Torsional levels of (E)-3-penten-2-one

Let φ be the O–C–C–C dihedral angle of (E)-3-penten-2-one (SMILES C/C=C/C(C)=O). In cm⁻¹, on 2π-periodic functions,

H = −(d/dφ)F(d/dφ) + V, F = 1.44 − 0.08 cos φ + 0.11 cos 2φ,
V = 1074 − 19 cos φ − 1086 cos 2φ + 38 cos 3φ + 54 cos 4φ + 23 cos 5φ.

V was fitted to MP2/def2-TZVP energies along a relaxed scan (rms error 7 cm⁻¹), and F to the inverse reduced moment of inertia; the rounded numbers define H. Let E₀ < E₁ < … be the levels whose states are even in φ. Bound the ground level E₀ and the spacings above it, and find what they prove about the shape of (E)-3-penten-2-one. All claims are about this model, not about experiment.

Bounds, including derived ones, the tabulated min U and any figure marked "at least", are rounded outwards (lower ones down, upper ones up). Percentages come from the printed numbers.

Between 0° and 180°, V peaks at 90° (2214.0). The well at 0° has V = 84.000 and V″ = 2582.00, so its harmonic quantum is √(2·1.47000·2582.00) = 87.127 and its harmonic ground level 127.564. The well at 180° has V = 0.000 and V″ = 4378.00, so its harmonic quantum is √(2·1.63000·4378.00) = 119.467 and its harmonic ground level 59.734.

For any S(φ), Barta's inequality with exp S gives E₀ ≥ min U, where U = V − (FS′)′ − FS′². A cosine series S makes U a polynomial in cos φ, whose minimum is checked by Sturm's theorem.

S = −27 cos φ gives U ≈ 569.2 − 41.8 cos φ − 599.1 cos 2φ + 19.0 cos 3φ + 74.0 cos 4φ + 23.0 cos 5φ, with the minima 44.3 at 0° and 44.0 at 180°.

S = −26.65 cos φ + 2.373 cos 2φ gives a U with the minima 58.778 at 0° and 58.768 at 173°.

S = −31.54926 cos φ + 2.40726 cos 2φ + 0.549941 cos 3φ gives a U with the minima 59.05300 at 0°, 59.05298 at 168° and 59.05299 at 180°.

cosines in S | best min U found | distance to the upper bound 59.057753, relative to the zero-point energy 59.1 | time
1 | 44.0 | 25% | 70 ms
2 | 58.76 | 0.50% | 100 ms
3 | 59.0529 | 0.0082% | 200 ms
4 | 59.057719 | 5.8×10⁻⁵% | 300 ms

Excited levels need another argument. Keep cos mφ for m ≤ M. Within the omitted waves H ≥ 1.32m², and only the first 5 of them couple back, so a finite matrix bounds every level from below. That floor passes E₁ only from m ≈ √(127.9/1.32) = 9.8. The upper ends are Ritz values, and the results after this table use M = 36. Rows that would repeat the one above are left out.

M | E₀ | E₁ | time
6 | [−214, 105] | [−184, 159] | 6 ms
12 | [−53, 61] | [−14, 129] | 10 ms
18 | [58.987, 59.073] | [127.856, 127.867] | 10 ms
24 | [59.057722, 59.057770] | [127.865883, 127.865884] | 20 ms
30 | [59.057752, 59.057753] | [127.865883, 127.865884] | 30 ms

In this table Barta's bound with 4 cosines is passed at M = 24. The lowest harmonic level, 59.734, is too high by at least 0.67.

With E₁ in [127.865883, 127.865884], the spacing E₁ − E₀ is 68.808 to 68.809. The same truncation works in the other sector, where the bounds are subtracted before rounding. Among sin mφ, the lowest level is 117.27 to 117.28 above E₀. E₀ is about 2154.9 below the lowest peak, at 90°.

Which levels belong to the well at 0°? A Ritz vector's residual, over the certified distance to the neighbouring levels, bounds the error in any probability (Davis–Kahan), here by 4×10⁻⁷. The weights from 0° to 90°, with its symmetric images, are:

level | energy | weight
E₀ | [59.057752, 59.057753] | ≤ 0.001
E₁ | [127.865883, 127.865884] | ≥ 0.999

So E₁ is the first of these levels to lie mostly in that range, and it is below the well's rim, 2214.0. That conformer of (E)-3-penten-2-one is 68.808 to 68.809 cm⁻¹ above the ground level. Against the well at 180°, the minima alone would say 84.00, and the harmonic levels 67.83.

Gaps and ratios use the printed bounds unless stated. Intermediate decimals and uncertified values are each rounded from full precision, but the harmonic levels and the differences between wells use the printed ones.